Raising a lower bound one operator at a time: 6 electrons in 5 orbitals of [F···CH₃···SH]⁻ with C 1.37 Å from F and 3.99 Å from S, with one electron removed

The reacting complex [F···CH₃···SH]⁻, with C 1.37 Å from F and 3.99 Å from S, in a straight line. Bond lengths in Å: C–H3 1.08. We keep 6 electrons in 5 delocalized RHF/6-31G* orbitals, named by their main parts, and freeze the other 30. Filled in the mean field: 1 = σ(C–F), 2 = σ(C–H3) + p(F), 3 = σ(C–H3) − p(F). Empty: 4 = σ*(C–F), 5 = σ*(C–H3).

Let a_p and b_p remove an up and a down electron from orbital p, and E_pq = a_p†a_q + b_p†b_q. Then H = Σ h_pq E_pq + ½ Σ (pq|rs) (E_pq E_rs − δ_qr E_ps) is defined by these rounded integrals, with h_pq = h_qp and (pq|rs) = (qp|rs) = (rs|pq). Any others are set to zero. That can drop small repulsion integrals. With that and the rounding, this H is only a model of the active space. Energies are in millihartree.
h11 = −4084, h22 = −2891, h33 = −3177, h44 = −2557, h55 = −1758, h12 = 165, h13 = 120, h14 = 350, h15 = −24, h23 = 361, h24 = −180, h25 = −208, h34 = −94, h35 = −176, h45 = −166
(11|11) = 892, (11|22) = 513, (11|33) = 642, (11|44) = 684, (11|55) = 416, (22|22) = 547, (22|33) = 502, (22|44) = 490, (22|55) = 537, (33|33) = 651, (33|44) = 525, (33|55) = 398, (44|44) = 639, (44|55) = 458, (55|55) = 634
(12|12) = 55, (13|13) = 57, (14|14) = 162, (15|15) = 20, (23|23) = 190, (24|24) = 36, (25|25) = 106, (34|34) = 26, (35|35) = 47, (45|45) = 29
(11|12) = −78, (11|13) = −51, (11|14) = −126, (11|15) = 3, (11|23) = −139, (11|24) = 59, (11|25) = 70, (11|34) = 33, (11|35) = 58, (11|45) = 56, (22|12) = 12, (22|13) = 18, (22|14) = −9, (22|15) = 11, (22|23) = 43, (22|24) = 14, (22|25) = 15, (22|34) = −3, (22|35) = 9, (22|45) = 9, (33|12) = −34, (33|13) = −39, (33|14) = −123, (33|15) = −10, (33|23) = −138, (33|24) = 40, (33|25) = 19, (33|34) = 27, (33|35) = 34, (33|45) = 31, (44|12) = −38, (44|13) = −21, (44|14) = −20, (44|15) = 17, (44|23) = −44, (44|24) = 11, (44|25) = 90, (44|34) = 6, (44|35) = 61, (44|45) = 21, (55|12) = 52, (55|13) = 27, (55|14) = 68, (55|15) = 22, (55|23) = 146, (55|24) = −8, (55|25) = −8, (55|34) = −5, (55|35) = −17, (55|45) = −2
(12|13) = −12, (12|14) = 47, (12|15) = 14, (12|23) = 66, (12|24) = −12, (12|25) = −9, (12|34) = 12, (12|35) = −8, (12|45) = 2, (13|14) = 29, (13|15) = 7, (13|23) = 31, (13|24) = 7, (13|34) = −26, (13|35) = −9, (13|45) = −6, (14|15) = 34, (14|23) = 108, (14|24) = −35, (14|25) = 25, (14|34) = −17, (14|45) = −12, (15|23) = 19, (15|24) = 2, (15|25) = 27, (15|35) = 15, (15|45) = 10, (23|24) = −35, (23|25) = −15, (23|34) = −14, (23|35) = −28, (23|45) = −22, (24|25) = −9, (24|34) = 6, (24|35) = −4, (24|45) = 23, (25|34) = −7, (25|35) = 67, (25|45) = 2, (34|45) = 14, (35|45) = 4

Here we take one electron away, and keep the same orbitals and geometry.

E₀ is the lowest energy of this finite-basis H for N↑ = 3 up and N↓ = 2 down electrons. Write u_p = a_p†a_p and d_p = b_p†b_p for the occupations. ⟨H⟩ is linear in the moments, the expectation values of normal-ordered products, which make up the reduced density matrices (RDMs). As H is real, we can take the state to be real, so that a product and its adjoint have the same moment. Minimizing ⟨H⟩ over all values of the moments that meet a chosen set of necessary conditions is a semidefinite program, and gives a lower bound (the variational 2-RDM method, or bootstrap).

The N-representability conditions that we impose are:
- Sum rules: ⟨(N↑ − 3)X⟩ = ⟨(N↓ − 2)X⟩ = 0, where X is 1, a_p†a_q or b_p†b_q.
- Box bounds: a product of occupations has a moment between 0 and 1, and any other moment is within ±0.5.
- ⟨A†A⟩ ≥ 0 for each single operator A that is a product of one or two creators or annihilators.
- The square O†O has ⟨O†O⟩ ≥ 0 for every real combination O of the operators in a chosen basis, so that their moment matrix ⟨A†B⟩ is positive semidefinite. It has a block for each way of changing N↑ and N↓: a†a (with b†b and 1), a†b, b†a, aa, ba, bb, a†a†, a†b†, b†b†, a, b, a† and b†. Complete blocks give the P (pair), Q (hole pair) and G (particle–hole) conditions.

This H is small enough to diagonalize, so we do that first. To make a trial state, we take the main kets of the exact lowest state, and optimize and round their amplitudes. This trial state, which we don't normalize, gives an upper bound. In its kets, pq creates the singlet pair a_p†b_q† + a_q†b_p†, pp creates a_p†b_p†, and a lone p creates a_p†.
ψ = 200|11 22 3⟩ − 45|11 33 2⟩ + 16|11 24 3⟩ − 14|14 22 3⟩ − 13|11 55 3⟩ + 13|14 33 2⟩ + 11|11 25 3⟩ + 10|11 22 4⟩ − 10|11 33 4⟩ + 8|11 55 2⟩ − 8|22 44 3⟩ + 7|11 22 5⟩ + 5|11 23 5⟩ − 5|11 33 5⟩ + 4|11 23 4⟩ − 4|11 44 3⟩ + 4|13 22 4⟩ + 3|12 55 3⟩ − 2|14 25 3⟩ + 2|15 33 2⟩ + 2|22 33 4⟩ − 2|22 45 3⟩ + 2|22 55 1⟩ − |14 22 5⟩ − |14 55 2⟩ + |14 55 3⟩ − |22 55 3⟩
Its energy is U ≈ −11772.465, and its correlation energy, counted from the determinant of its most occupied natural orbitals, is 28. The orbitals hold 1.98, 1.92, 1.05, 0.04 and 0.02 electrons, each rounded separately. By the gap we mean U minus the lower bound, and by a gain or loss a rise or fall of the lower bound. We also solve with complete blocks beforehand, and use that bound and E₀ to judge our progress and decide when to stop.

We start with the operators that come nearest to annihilating ψ, those whose ⟨A†A⟩ in ψ is under 0.2 times its average over all states with this number and spin:
Block a†a: all but the constant, u1, u2, u3, a4†a1, a4†a2, a4†a3, a5†a1, a5†a2, a5†a3, d1, b2†b1, d2, b3†b1, b3†b2, b4†b1, b4†b2, b5†b1 and b5†b2
Block a†b: all but a4†b1, a4†b2, a4†b3, a5†b1, a5†b2 and a5†b3
Block b†a: all but b3†a1, b3†a2, b3†a3, b4†a1, b4†a2, b4†a3, b5†a1, b5†a2 and b5†a3
Block aa: all but a2a1, a3a1 and a3a2
Block ba: all but b1a1, b2a1, b3a1, b1a2, b2a2, b3a2, b1a3, b2a3 and b3a3
Block bb: all but b2b1 and b3b1
Block a†a†: all but a4†a5†
Block a†b†: all but a4†b2†, a4†b3†, a4†b4†, a4†b5†, a5†b2†, a5†b3†, a5†b4† and a5†b5†
Block b†b†: b1†b2†, b1†b3†, b1†b4†, b1†b5†, b2†b3†
Block a: a4, a5
Block b: b3, b4, b5
Block a†: a1†, a2†, a3†
Block b†: b1†, b2†
The bound is then −13326.

At each step we look for single operators or small groups that would rule out the current minimizer, and shortlist them, mainly by cheap estimates that use ψ. We try each candidate by solving again, and keep the one that raises the bound most per operator. Those that we show or work through are picked afterwards: the winner, and a sample that favours large gains and violations. Choices are made before rounding, and ties or very near ties are broken arbitrarily. Gains, losses and computed bounds follow from the rounded gaps, so a very small gain or loss shows as zero. Moments, matrix entries, weights and other diagnostics are each rounded from unrounded values, so they can disagree in the last digits, or show as zero when small. Numbers are computed in floating point unless they are called proved. Proved bounds are rounded outwards, and the windows between them come from the printed numbers, as do percentages. By the minimizer we mean the optimal moments, taken near their analytic centre if they aren't unique.

In tables, O combines the new operators, and perhaps some already in the basis, so that its square has a negative average at the minimizer.

Steps 1 to 7, showing only what we keep:
step | gap | add | O | ⟨O†O⟩ | in ψ | gain
1 | 1554 | a4†b2 | a4†b2 − 0.8 a1†b2 + 0.8 a1†b4 − 0.8 a1†b5 − 0.8 a3†b4 | −2.2 | 0.78 | 528
2 | 1026 | b4†b1 | a1†a5 − a3†a4 + b2†b5 + b4†b1 | −2.0 | 1.0 | 379
3 | 647 | a5†b2 | a5†b2 − 0.8 a1†b5 + 0.8 a3†b4 − 0.8 a3†b5 | −1.8 | 0.85 | 319
4 | 328 | b3†b1 | a1†a5 − a3†a5 + 0.9 b3†b1 | −1.3 | 0.76 | 127
5 | 200.5 | b5†b1 | a1†a5 + a3†a5 + 0.7 b5†b1 | −0.91 | 0.47 | 94.6
6 | 105.9 | a4†a1 | a2†a5 + 0.4 a4†a1 | −0.24 | 0.16 | 40.9
7 | 65.0 | b3†b2 | b1†b4 + 0.2 b3†b2 + 0.1 a4†a1 | −0.021 | 0.025 | 14.8

The dual solution is a certificate: it writes ⟨H⟩ as the bound plus nonnegative terms, such as weighted squares. A term's slack is its value in ψ, so the slacks add up to the gap and show where the bound, or ψ, falls short. In a tight certificate, an operator's square can therefore have a large weight only if the operator nearly annihilates ψ. A certificate's split into squares isn't unique, so squares that we quote in different places can come from different splits.

Step 8. The gap is 50.2. We try 30 candidates.
Slack in each block or other part of the certificate, leaving out any that rounds to zero: box bounds 3, a†a 30, a†b 8, b†a 4, ba 2, a†a† 1, a†b† 2.
Terms with most slack, taking at most one from each block: the square of a1†a4 + 0.88 b1†b4 + 0.4 d4 + 0.37 a1†a5 + … with weight 293 has 15; the square of a1†b2 + 0.52 a2†b5 + 0.51 a1†b3 − 0.42 a3†b2 + … with weight 255 has 4.0.
As a check, we then solve for each operator not yet in block a†a, with these gains: the constant → 17.6; u1 → 16.5; u2 → 18.9; u3 → 17.0; a4†a2 → 8.7; a4†a3 → 7.5; a5†a1 → 2.5; a5†a2 → 6.4; a5†a3 → 3.7; d1 → 16.0; b2†b1 → 4.0; d2 → 19.4; b4†b2 → 3.4; b5†b2 → 3.7.
And for each not yet in block a†b: a4†b1 → 14.4; a4†b3 → 0.9; a5†b1 → 1.4; a5†b3 → 1.4.
And for each not yet in block b†a: b3†a1 → 0.0; b3†a2 → 0.0; b3†a3 → 1.5; b4†a1 → 2.6; b4†a2 → 3.1; b4†a3 → 1.0; b5†a1 → 0.4; b5†a2 → 0.4; b5†a3 → 0.1.
And for each not yet in block ba: b1a1 → 3.9; b2a1 → 0.1; b3a1 → 0.3; b1a2 → 1.9; b2a2 → 3.4; b3a2 → 0.2; b1a3 → 1.5; b2a3 → 1.9; b3a3 → 0.2.
And for each not yet in block a†b†: a4†b2† → 2.2; a4†b3† → 3.8; a4†b4† → 11.2; a4†b5† → 0.1; a5†b2† → 0.0; a5†b3† → 0.4; a5†b4† → 0.2; a5†b5† → 3.2.
The best of these is also the best of our candidates. We keep d2, which counts the down electrons in σ(C–H3) + p(F). To see why a1†a4 and d2 go together, note that a1†a4|14 22 3⟩ = d2|11 22 3⟩ and a1†a4|13 22 4⟩ = −d2|11 22 3⟩. In ψ, |14 22 3⟩, |13 22 4⟩ and |11 22 3⟩ have amplitudes −14, 4 and 200, so they cancel in a1†a4 + 0.09 d2. Its square averages to 0.0063 in ψ, against 0.013 for a1†a4 alone.

If a square averages to −v at the minimizer, forcing it up to zero should raise the bound by about kv²/2, where k is its stiffness. A new operator often gains more than that, since it allows other squares too. One extra solve gives the stiffness of every square: 1/k = gᵀ(∇²Φ)⁻¹g, where g is the gradient of that average with respect to the independent moments, and Φ = −μ Σ log det is the interior-point solver's barrier, summed over the blocks and scalar inequalities, at the central path's point with μ = gap/200.

Step 9. The gap is 30.8. We try 29 candidates, and show 9.
(a) The minimizer has ⟨u1b1†b4⟩ = −0.058 (−0.078 in ψ; coefficient −252 in ⟨H⟩, counting every term with this moment) and ⟨a3†b1†b3a4⟩ = 0.09 (0.02 in ψ; coefficient −52 in ⟨H⟩). For A = a1†b4, B = a3†b3, C = a1†b1 and D = a4†b1,
⟨A†A⟩ = ⟨d4⟩ − ⟨u1d4⟩ = 0.002
⟨A†B⟩ = −⟨a1†b3†b4a3⟩ = −0.001, ⟨B†B⟩ = ⟨d3⟩ − ⟨u3d3⟩ = 0.011
⟨A†C⟩ = ⟨b1†b4⟩ − ⟨u1b1†b4⟩ = −0.003, ⟨B†C⟩ = −⟨a1†b3†b1a3⟩ = 0.005, ⟨C†C⟩ = ⟨d1⟩ − ⟨u1d1⟩ = 0.020
⟨A†D⟩ = −⟨a1†b1†b4a4⟩ = 0.081, ⟨B†D⟩ = −⟨a3†b1†b3a4⟩ = −0.085, ⟨C†D⟩ = −⟨d1a1†a4⟩ = 0.085, ⟨D†D⟩ = ⟨d1⟩ − ⟨u4d1⟩ = 0.95
So O = A − 0.8B + 0.7C − 0.2D has ⟨O†O⟩ = −0.035, against 0.0072 in ψ.
Adding a4†b1 would give the enlarged matrix the lowest eigenvalue −0.034, whose eigenvector's square has stiffness 5900, which suggests a gain of 3.4. It gains 8.4.
(b) The minimizer has ⟨a2†a3†a5a4⟩ = −0.5 (0.00 in ψ; coefficient 6 in ⟨H⟩), ⟨u2⟩ = 0.98, ⟨u5⟩ = 0.02, ⟨u2u4⟩ = 0.02 and ⟨u3u5⟩ = 0.01. For O = a3†a5 + 0.4 a4†a2,
⟨O†O⟩ = [⟨u5⟩ − ⟨u3u5⟩] + 0.16[⟨u2⟩ − ⟨u2u4⟩] + 0.8⟨a2†a3†a5a4⟩ = 0.01 + 0.15 − 0.40 = −0.24, against 0.16 in ψ.
Adding a4†a2 would give eigenvalue −0.23 and stiffness 480, so we expect 13. It gains 6.9.
(c) The minimizer has ⟨u2u3⟩ = 0.96 and ⟨u4u5⟩ = 0.01. For O = a5a4 + 0.4 a3a2,
⟨O†O⟩ = ⟨u4u5⟩ + 0.16⟨u2u3⟩ + 0.8⟨a2†a3†a5a4⟩ = 0.01 + 0.15 − 0.40 = −0.24, against 0.16 in ψ.
Adding a3a2 would give eigenvalue −0.21 and stiffness 450, so we expect 10. It gains 2.5.
Gains from other candidates: the constant → 4.0; a5†a2 → 6.6; d1 → 4.0; b3†a1 and b4†a1 → 2.1; b4†a2 → 1.5; a4†a5† → 3.7.
We keep a4†b1, which moves an electron from σ(C–F) to σ*(C–F) and flips its spin.

Step 10. The gap is 22.40. We try 29 candidates, and show 8.
Slack by part: box bounds 3.0, a†a 9.4, a†b 5.3, b†a 2.1, ba 1.0, bb 0.1, a†a† 0.6, a†b† 0.9.
Terms with most slack: the square of a1†a4 + 0.77 b1†b4 + 0.72 a2†a5 + 0.63 a1†a5 + … with weight 260 has 5; 6.0(0.5 + ⟨a2†a3†a5a4⟩) has 3.0; the square of a2†b5 + 0.7 a1†b4 + 0.62 a3†b5 − 0.53 a2†b4 + … with weight 267 has 2.4.
The minimizer has ⟨a1†b1†b4a4⟩ = −0.074 (−0.04 in ψ; coefficient 324 in ⟨H⟩), ⟨a1†b1†b4a5⟩ = −0.040 (−0.009 in ψ; coefficient 68 in ⟨H⟩), ⟨u1d1⟩ = 0.96, ⟨u4d1⟩ = 0.022, ⟨u4d4⟩ = 0.0068, ⟨u5d4⟩ = 0.0073, ⟨d1a1†a4⟩ = −0.072, ⟨u4b1†b4⟩ = 0.0010, ⟨d4a4†a5⟩ = −0.0010 and ⟨a4†b1†b4a5⟩ = −0.0027. For O = b4a4 + 0.7 b4a5 + 0.4 b1a4 + 0.14 b1a1,
⟨O†O⟩ = ⟨u4d4⟩ + 0.49⟨u5d4⟩ + 0.16⟨u4d1⟩ + 0.0196⟨u1d1⟩ + 1.4⟨d4a4†a5⟩ + 0.8⟨u4b1†b4⟩ + 0.28⟨a1†b1†b4a4⟩ + 0.56⟨a4†b1†b4a5⟩ + 0.196⟨a1†b1†b4a5⟩ + 0.112⟨d1a1†a4⟩ = 0.0327 (diagonal) − 0.0387 (cross terms) = −0.0060, against 0.0047 in ψ.
Adding b1a1 would give eigenvalue −0.0073 and stiffness 15000, so we expect 0.40. It gains 0.85.
Other candidates:
add | lowest eigenvector of the enlarged matrix | eigenvalue −v | eigenvector's square in ψ | k | kv²/2 | gain
a4†a2 | 0.9 a3†a5 + 0.4 a4†a2 − 0.1 a1†a2 + 0.1 b2†b4 + … | −0.22 | 0.14 | 630 | 15 | 4.58
a5†a2 | 0.9 a3†a4 − 0.4 a5†a2 − 0.2 b2†b5 − 0.09 a1†a4 + … | −0.22 | 0.14 | 650 | 16 | 6.06
a3a2 | 0.9 a5a4 + 0.4 a3a2 + 0.09 a4a3 − 0.07 a5a2 + … | −0.21 | 0.14 | 620 | 14 | 2.53
a4†a5† | 0.9 a2†a3† + 0.4 a4†a5† − 0.1 a1†a5† + 0.09 a1†a2† + … | −0.22 | 0.14 | 630 | 15 | 3.52
a4†b2†, a4†b3†, a4†b4† | 0.8 a1†b1† + 0.5 a4†b2† − 0.2 a4†b1† + 0.2 a2†b2† + … | −0.025 | 0.0038 | 4500 | 1.4 | 4.87
a4†b2†, a4†b4† | 0.7 a1†b1† + 0.4 a4†b2† + 0.3 a2†b2† + 0.3 a3†b1† + … | −0.021 | 0.0064 | 8800 | 1.9 | 4.32
a4†b3† | 0.7 a3†b1† + 0.3 a1†b3† − 0.3 a1†b2† − 0.1 a4†b3† + … | −0.0069 | 0.0010 | 23000 | 0.55 | 0.76
We keep a5†a2, which moves an electron from σ(C–H3) + p(F) to σ*(C–H3). Note that b2†b5|11 55 3⟩ = a5†a2|11 22 3⟩. These kets have amplitudes −13 and 200 in ψ, so they cancel in b2†b5 + 0.065 a5†a2. Its square averages to 0.0050 in ψ, against 0.0086 for b2†b5 alone.

Step 11. The gap is 16.34. We try 29 candidates, and show 7.
The minimizer has ⟨a1†b1†b2a4⟩ = −0.019 (0.005 in ψ; coefficient 94 in ⟨H⟩). For A = a1†a4, B = b2†b1, C = b3†b1 and D = b4†b1,
⟨A†A⟩ = ⟨u4⟩ − ⟨u1u4⟩ = 0.018
⟨A†B⟩ = ⟨a1†b1†b2a4⟩ = −0.0195, ⟨B†B⟩ = ⟨d1⟩ − ⟨d1d2⟩ = 0.065
⟨A†C⟩ = ⟨a1†b1†b3a4⟩ = −0.017, ⟨B†C⟩ = −⟨d1b2†b3⟩ = −0.191, ⟨C†C⟩ = ⟨d1⟩ − ⟨d1d3⟩ = 0.94
⟨A†D⟩ = ⟨a1†b1†b4a4⟩ = −0.071, ⟨B†D⟩ = −⟨d1b2†b4⟩ = −0.060, ⟨C†D⟩ = −⟨d1b3†b4⟩ = −0.01, ⟨D†D⟩ = ⟨d1⟩ − ⟨d1d4⟩ = 0.98
So O = A + 0.8B + 0.2C + 0.1D has ⟨O†O⟩ = −0.016, against 0.021 in ψ.
Adding b2†b1 would give eigenvalue −0.026 and stiffness 3500, so we expect 1.2. It gains 2.72.
Other candidates:
add | eigenvector | −v | in ψ | k | kv²/2 | gain
u1 | 0.5 d5 + 0.4 d2 − 0.4 u1 + 0.2 d3 + … | −0.0059 | 0.0011 | 58000 | 1.0 | 2.81
b3†a1, b4†a1 | 0.7 b1†a4 − 0.6 b2†a1 + 0.4 b1†a5 − 0.1 b3†a1 + … | −0.021 | 0.0055 | 4600 | 1.0 | 1.80
b4†a1 | 0.7 b1†a4 + 0.5 b1†a5 − 0.4 b2†a1 − 0.1 b4†a1 + … | −0.012 | 0.0083 | 14000 | 1.0 | 1.22
b4†a2 | 0.6 b1†a2 + 0.5 b2†a4 − 0.5 b1†a4 − 0.08 b4†a2 + … | −0.0032 | 0.0063 | 20000 | 0.10 | 0.24
b1a1 | 0.5 b4a5 + 0.5 b4a4 + 0.4 b5a5 + 0.1 b1a1 + … | −0.010 | 0.0033 | 15000 | 0.75 | 1.34
a5†b5† | 0.7 a2†b2† + 0.3 a3†b2† + 0.3 a1†b1† + 0.1 a5†b5† + … | −0.011 | 0.0029 | 24000 | 1.5 | 2.27
We keep u1, which counts the up electrons in σ(C–F). Note that d2|11 22 3⟩ = u1|11 22 3⟩. So this ket of ψ is annihilated by d2 − u1. Its square averages to 0.077 in ψ, against 0.93 for d2 alone. The new certificate has u1 in the square of d5 + 0.5 d2 − 0.46 u1 + 0.41 a3†a2 + …, with weight 419.

Step 12. The gap is 13.53. We try 29 candidates, and show 10.
Terms with most slack: the square of a1†a4 + 0.68 b1†b4 + 0.58 a1†a5 + 0.4 b2†b5 + … with weight 389 has 3.0; the square of a2†b5 − 0.97 a2†b4 + 0.92 a1†b4 + 0.85 a3†b5 + … with weight 150 has 1.4; the square of b1†a4 − 0.35 b2†a1 − 0.33 b2†a4 + 0.32 b1†a5 + … with weight 94 has 0.8.
(a) The minimizer has ⟨a3†b1†b2a5⟩ = 0.015 (0.001 in ψ; coefficient −16 in ⟨H⟩) and ⟨a1†b1†b2a5⟩ = −0.012 (0.001 in ψ; coefficient 28 in ⟨H⟩). For A = a3†a5, B = a1†a5, C = b2†b1 and D = b3†b1,
⟨A†A⟩ = ⟨u5⟩ − ⟨u3u5⟩ = 0.007
⟨A†B⟩ = −⟨u5a1†a3⟩ = 0.000, ⟨B†B⟩ = ⟨u5⟩ − ⟨u1u5⟩ = 0.005
⟨A†C⟩ = ⟨a3†b1†b2a5⟩ = 0.015, ⟨B†C⟩ = ⟨a1†b1†b2a5⟩ = −0.012, ⟨C†C⟩ = ⟨d1⟩ − ⟨d1d2⟩ = 0.067
⟨A†D⟩ = ⟨a3†b1†b3a5⟩ = 0.024, ⟨B†D⟩ = ⟨a1†b1†b3a5⟩ = −0.012, ⟨C†D⟩ = −⟨d1b2†b3⟩ = −0.193, ⟨D†D⟩ = ⟨d1⟩ − ⟨d1d3⟩ = 0.94
So O = A − 0.8B − 0.8C − 0.2D has ⟨O†O⟩ = −0.024, against 0.015 in ψ.
Adding b2†b1 would give eigenvalue −0.023 and stiffness 3600, so we expect 1.0. It gains 2.09.
(b) The minimizer has ⟨a1†b1†b4a4⟩ = −0.062 (−0.036 in ψ; coefficient 324 in ⟨H⟩) and ⟨a1†b1†b4a5⟩ = −0.043 (−0.009 in ψ; coefficient 68 in ⟨H⟩). For A = a1†b4, B = a4†b1 and C = a5†b1,
⟨A†A⟩ = ⟨d4⟩ − ⟨u1d4⟩ = 0.0045
⟨A†B⟩ = −⟨a1†b1†b4a4⟩ = 0.062, ⟨B†B⟩ = ⟨d1⟩ − ⟨u4d1⟩ = 0.96
⟨A†C⟩ = −⟨a1†b1†b4a5⟩ = 0.043, ⟨B†C⟩ = −⟨d1a4†a5⟩ = −0.01, ⟨C†C⟩ = ⟨d1⟩ − ⟨u5d1⟩ = 0.98
So O = A − 0.06B − 0.04C has ⟨O†O⟩ = −0.0014, against 0.0015 in ψ.
Adding a5†b1 would give eigenvalue −0.0073 and stiffness 26000, so we expect 0.69. It gains 1.57.
Gains from other candidates: u3 → 1.14; a4†a3 → 0.32; b3†a1 and b4†a1 → 1.61; b4†a1 → 1.24; b2a2 → 0.90; b2a2 and b2a3 → 1.94; a4†b4† → 1.02; a5†b5† → 1.37.
We keep b2†b1, which moves an electron from σ(C–F) to σ(C–H3) + p(F).

Step 13. The gap is 11.44. We try 29 candidates, and show 8.
add | eigenvector | −v | in ψ | k | kv²/2 | gain
b5†b2 | 0.6 a2†a5 + 0.4 a3†a5 + 0.4 b1†b4 + 0.2 b5†b2 + … | −0.0082 | 0.0022 | 9600 | 0.32 | 1.57
a5†b1 | 0.7 a1†b4 + 0.4 a3†b5 + 0.3 a2†b5 − 0.09 a5†b1 + … | −0.0056 | 0.0030 | 31000 | 0.49 | 1.14
b1a1 | 0.6 b4a5 + 0.5 b4a4 + 0.3 b5a5 + 0.1 b1a1 + … | −0.0069 | 0.0021 | 25000 | 0.60 | 1.03
b2a2 | 0.7 b5a5 + 0.5 b4a4 − 0.2 b3a5 + 0.1 b2a2 + … | −0.0070 | 0.0036 | 19000 | 0.47 | 0.74
b2a2, b2a3 | 0.7 b5a5 + 0.4 b4a4 − 0.2 b3a5 − 0.2 b2a5 + … | −0.012 | 0.0022 | 14000 | 1.0 | 1.78
b2b1 | 0.5 b4b3 + 0.5 b4b2 − 0.4 b3b2 − 0.1 b2b1 + … | −0.0027 | 0.00093 | 36000 | 0.13 | 0.29
a4†b4† | 0.7 a1†b1† + 0.5 a2†b2† + 0.3 a3†b3† + 0.1 a4†b4† + … | −0.0041 | 0.0019 | 63000 | 0.53 | 0.83
a5†b5† | 0.7 a2†b2† + 0.4 a1†b1† + 0.3 a3†b1† + 0.1 a5†b5† + … | −0.0062 | 0.0025 | 31000 | 0.60 | 1.11
We keep b5†b2, which moves an electron from σ(C–H3) + p(F) to σ*(C–H3). Note that a2†a5|11 55 3⟩ = b5†b2|11 22 3⟩. These kets have amplitudes −13 and 200 in ψ, so they cancel in a2†a5 + 0.065 b5†b2. Its square averages to 0.0018 in ψ, against 0.0056 for a2†a5 alone.

Step 14. The gap is 9.87. We try 29 candidates, and show 7.
Terms with most slack: the square of a1†a4 + 0.67 b1†b4 + 0.61 a1†a5 + 0.47 a2†a5 + … with weight 409 has 2.1; the square of a1†b4 − 0.95 a2†b4 + 0.74 a2†b5 + 0.53 a3†b5 + … with weight 166 has 1.1; the square of a1†b1† + 0.78 a2†b2† + 0.65 a1†b4† − 0.47 a2†b4† + … with weight 106 has 0.5.
(a) The minimizer has ⟨a1†b1†b4a4⟩ = −0.056 (−0.036 in ψ; coefficient 324 in ⟨H⟩) and ⟨a2†b2†b4a4⟩ = −0.06 (−0.02 in ψ; coefficient 72 in ⟨H⟩). For A = a1†b1†, B = a2†b2† and C = a4†b4†,
⟨A†A⟩ = 1 − ⟨u1⟩ − ⟨d1⟩ + ⟨u1d1⟩ = 0.0030
⟨A†B⟩ = ⟨a1†b1†b2a2⟩ = −0.0003, ⟨B†B⟩ = 1 − ⟨u2⟩ − ⟨d2⟩ + ⟨u2d2⟩ = 0.009
⟨A†C⟩ = ⟨a1†b1†b4a4⟩ = −0.056, ⟨B†C⟩ = ⟨a2†b2†b4a4⟩ = −0.057, ⟨C†C⟩ = 1 − ⟨u4⟩ − ⟨d4⟩ + ⟨u4d4⟩ = 0.96
So O = A + 0.5B + 0.1C has ⟨O†O⟩ = −0.0024, against 0.0047 in ψ.
Adding a4†b4† would give eigenvalue −0.0039 and stiffness 64000, so we expect 0.49. It gains 0.81.
(b) The minimizer has ⟨a1†b1†b4a5⟩ = −0.044 (−0.009 in ψ; coefficient 68 in ⟨H⟩), ⟨a1†b1†b4a4⟩ = −0.056 (−0.036 in ψ; coefficient 324 in ⟨H⟩), ⟨u1d1⟩ = 0.97, ⟨u4d1⟩ = 0.025, ⟨u4d4⟩ = 0.0043, ⟨u5d4⟩ = 0.0063, ⟨d1a1†a4⟩ = −0.095, ⟨u4b1†b4⟩ = 0.0027, ⟨d4a4†a5⟩ = −0.0002 and ⟨a4†b1†b4a5⟩ = −0.0022. For O = b4a4 + 0.8 b4a5 + 0.5 b1a4 + 0.14 b1a1,
⟨O†O⟩ = ⟨u4d4⟩ + 0.64⟨u5d4⟩ + 0.25⟨u4d1⟩ + 0.0196⟨u1d1⟩ + 1.6⟨d4a4†a5⟩ + ⟨u4b1†b4⟩ + 0.28⟨a1†b1†b4a4⟩ + 0.8⟨a4†b1†b4a5⟩ + 0.224⟨a1†b1†b4a5⟩ + 0.14⟨d1a1†a4⟩ = 0.0336 (diagonal) − 0.0382 (cross terms) = −0.0046, against 0.0043 in ψ.
Adding b1a1 would give eigenvalue −0.0069 and stiffness 25000, so we expect 0.60. It gains 1.25.
Gains from other candidates: a5†a1 → 1.11; a5†b1 → 1.23; b1a3 → 0.11; b2b1 → 0.21; a5†b5† → 0.99.
We keep b1a1, which takes a pair from σ(C–F).

Step 15. The gap is 8.62. We try 29 candidates, and show 6.
Slack by part: a†a 4.2, a†b 2.1, b†a 0.4, ba 0.7, bb 0.1, a†a† 0.4, a†b† 0.7.
add | eigenvector | −v | in ψ | k | kv²/2 | gain
u2 | 0.4 u2 + 0.4 b1†b4 − 0.3 a3†a5 + 0.3 u5 + … | −0.0031 | 0.0014 | 74000 | 0.36 | 0.99
a5†a1 | 0.6 b1†b4 + 0.4 a3†a4 − 0.3 a2†a4 + 0.07 a5†a1 + … | −0.0030 | 0.0025 | 27000 | 0.12 | 0.48
a4†b3 | 0.6 a4†b3 − 0.5 a3†b4 − 0.3 a1†b4 + 0.3 a1†b2 + … | −0.0064 | 0.0011 | 7600 | 0.16 | 0.52
b4†a1 | 0.8 b1†a4 + 0.3 b1†a5 − 0.2 b4†a4 − 0.08 b4†a1 + … | −0.0028 | 0.0022 | 59000 | 0.23 | 0.38
b2a2, b1a3, b3a3 | 0.6 b5a5 + 0.5 b4a4 − 0.3 b3a4 − 0.3 b3a5 + … | −0.0090 | 0.0024 | 9100 | 0.37 | 1.09
a4†b4† | 0.7 a1†b1† + 0.5 a2†b2† + 0.3 a3†b3† + 0.1 a4†b4† + … | −0.0046 | 0.0018 | 65000 | 0.69 | 1.08
We keep a4†b4†, which puts a pair into σ*(C–F).

Step 16. The gap is 7.54. We try 30 candidates, and show 6.
add | eigenvector | −v | in ψ | k | kv²/2 | gain
u2 | 0.4 u2 + 0.3 u5 + 0.3 b1†b4 − 0.3 d3 + … | −0.0030 | 0.0013 | 75000 | 0.34 | 0.92
a5†a3 | 0.6 b2†b5 + 0.5 b1†b5 − 0.3 u5 + 0.07 a5†a3 + … | −0.0044 | 0.0014 | 24000 | 0.23 | 0.82
b4†b2 | 0.4 a2†a4 − 0.4 b1†b2 − 0.4 b4†b3 + 0.2 b4†b2 + … | −0.0050 | 0.0010 | 7100 | 0.09 | 0.31
a4†b3 | 0.6 a4†b3 + 0.4 a2†b5 − 0.3 a1†b4 + 0.3 a1†b2 + … | −0.0047 | 0.00084 | 6500 | 0.07 | 0.27
a5†b1 | 0.5 a3†b5 + 0.5 a1†b4 − 0.4 a3†b4 − 0.08 a5†b1 + … | −0.0041 | 0.0019 | 31000 | 0.26 | 0.66
a5†b5† | 0.8 a2†b2† + 0.4 a3†b1† + 0.3 a1†b1† + 0.09 a5†b5† + … | −0.0044 | 0.0013 | 34000 | 0.33 | 0.54
We keep u2, which counts the up electrons in σ(C–H3) + p(F). Note that u1|11 22 3⟩ = u2|11 22 3⟩. So this ket of ψ is annihilated by u1 − u2. Its square averages to 0.025 in ψ, against 1.0 for u1 alone. The new certificate has u2 in the square of b1†b4 + 0.99 u5 + 0.85 a1†a4 + 0.71 u2 + …, with weight 125.

Step 17. The gap is 6.62. We try 31 candidates, and show 9.
Terms with most slack: the square of a1†a4 + 0.86 b1†b4 + 0.43 a1†a5 + 0.4 u5 + … with weight 398 has 1.4; the square of a2†b5 − 0.99 a2†b4 + 0.75 a1†b4 − 0.73 a1†b2 + … with weight 107 has 0.7.
add | eigenvector | −v | in ψ | k | kv²/2 | gain
a5†a3 | 0.6 b2†b5 + 0.5 b1†b5 − 0.3 u5 + 0.07 a5†a3 + … | −0.0041 | 0.0013 | 27000 | 0.23 | 0.78
b4†b2 | 0.4 b4†b3 + 0.4 a1†a4 − 0.4 a2†a4 − 0.2 b4†b2 + … | −0.0054 | 0.00086 | 6300 | 0.09 | 0.39
a4†b3 | 0.6 a4†b3 − 0.4 a1†b4 + 0.3 a1†b2 + 0.3 a2†b5 + … | −0.0044 | 0.00066 | 9800 | 0.09 | 0.36
b3a1 | 0.6 b4a4 − 0.4 b2a5 − 0.4 b5a2 + 0.2 b3a1 + … | −0.00078 | 0.00072 | 64000 | 0.02 | 0.10
b2a2 | 0.8 b4a4 + 0.5 b5a5 − 0.1 b3a5 + 0.1 b2a2 + … | −0.0026 | 0.0016 | 35000 | 0.12 | 0.29
b2a2, b2a3 | 0.6 b4a4 + 0.6 b5a5 − 0.3 b3a5 − 0.3 b2a5 + … | −0.0058 | 0.0011 | 21000 | 0.35 | 0.72
b3a2 | 0.5 b4a4 + 0.4 b5a5 − 0.4 b5a4 + 0.3 b3a2 + … | −0.0017 | 0.0013 | 17000 | 0.02 | 0.05
a4†b3† | 0.7 a3†b1† − 0.4 a1†b2† − 0.3 a2†b1† − 0.09 a4†b3† + … | −0.0025 | 0.00066 | 50000 | 0.16 | 0.29
a5†b5† | 0.7 a2†b2† + 0.4 a3†b1† + 0.3 a2†b3† + 0.09 a5†b5† + … | −0.0040 | 0.0012 | 33000 | 0.26 | 0.47
We keep a5†a3, which moves an electron from σ(C–H3) − p(F) to σ*(C–H3).

With 17 operators added, the bound is −11778.31 and the gap is 5.84. We stop here to keep the program small.

To judge what completing one block would gain, we can add up kv²/2 over the negative eigenvectors that it would have at the last minimizer:
block | lowest eigenvalue | Σ kv²/2 | gain
a†a | −0.0045 | 0.53 | 1.59
a†b | −0.0042 | 0.21 | 0.75
b†a | −0.0047 | 0.20 | 0.47
aa | −0.000019 | <0.01 | 0.00
ba | −0.0058 | 0.34 | 1.38
bb | −0.0015 | 0.03 | 0.08
a†a† | −0.00040 | 0.02 | 0.05
a†b† | −0.0052 | 0.47 | 1.41
b†b† | −0.00010 | <0.01 | 0.00
Completing every block, which gives all of P, Q and G, would leave a gap of 2.256. Adding the T1 and T2 conditions as well, ⟨O†O + OO†⟩ ≥ 0 for every cubic O, would leave 0.868.

To see which of the first 16 choices still matter, we take each out of the final basis in turn:
operators | gain when added | loss if removed now
a4†b2 | 528 | 2.84
b4†b1 | 379 | 6.37
a5†b2 | 319 | 3.00
b3†b1 | 127 | 2.65
b5†b1 | 94.6 | 1.12
a4†a1 | 40.9 | 2.37
b3†b2 | 14.8 | 15.91
d2 | 19.4 | 0.75
a4†b1 | 8.4 | 1.63
a5†a2 | 6.06 | 1.95
u1 | 2.81 | 1.19
b2†b1 | 2.09 | 1.74
b5†b2 | 1.57 | 1.10
b1a1 | 1.25 | 1.50
a4†b4† | 1.08 | 0.94
u2 | 0.92 | 0.88

A cheaper search takes the candidate with the highest score per operator at each step, without trying the others. Let −v be the lowest eigenvalue that the candidate's block would have at the minimizer, and s the average in ψ of that eigenvector's square. From the same start, each score picks up to 13 operators, and stops sooner if it finds no candidate that fits. These are its picks, and the gap after each:
By the violation v: a4†b2 → 1026; a5†b2 → 705; a4†b1 → 341; a5†b1 → 208.0; b2b1 → 78.5; a4†a2 → 54.7; b4†b1 → 43.8; b3†b2 → 33.5; d2 → 24.89; a4†a1 → 18.42; b2†b1 → 16.51; b5†b2 → 13.94; b3†b1 → 11.85.
By the relative violation v/(v + s): a4†b2 → 1026; a5†b2 → 705; a4†b1 → 341; a4†b2† → 337; b3a2 → 336; b3a3 → 334; a4†b4† → 324; a5†b1 → 191.1; a5†b5† → 188.6; b2b1 → 64.3; b3b1 → 64.1; a4†a5† → 41.7; b4†b1 → 32.8.
By their product v²/(v + s): a4†b2 → 1026; a5†b2 → 705; a4†b1 → 341; a5†b1 → 208.0; b2b1 → 78.5; a4†a2 → 54.7; b4†b1 → 43.8; b3†b2 → 33.5; d2 → 24.89; a4†a1 → 18.42; a4†b3 → 17.66; b2a2 → 16.02; b2†b1 → 14.26.
The search above left 9.87 after 13 operators.

The sum-of-squares certificate for the conditions that we chose, rounded to rational numbers and verified in exact arithmetic, proves E₀ ≥ −11778.31. These are some of its main squares:
weight | operator | slack
513 | a1†a4 + 0.81 b1†b4 + 0.31 a1†a5 − 0.27 a2†a4 + … | 1.0
445 | b2†b5 + 0.41 a2†a5 + 0.29 b1†b5 + 0.25 a3†a5 + … | 0.3
334 | a2†a5 + 0.61 a3†a5 + 0.37 a1†a5 − 0.37 d5 + … | 0.3
218 | a4†b4 + 0.54 a1†b1 + 0.45 a2†b4 + 0.4 a5†b4 + … | 0.2
157 | u5 + 0.6 a1†a2 + 0.53 a2†a3 + 0.51 u2 + … | 0.4
154 | d5 − 0.56 u1 + 0.52 a3†a2 + 0.49 d3 + … | 0.3
Since a1†a4 puts an electron into the nearly full σ(C–F), it nearly annihilates ψ, and its square averages to only 0.013 there.

With the trial state, we have proved −11778.31 ≤ E₀ ≤ −11772.46, a window of 5.85, or 21% of ψ's correlation energy. Our earlier diagonalization gave E₀ ≈ −11773.33, so the lower bound is off by 4.98 and the upper by 0.87.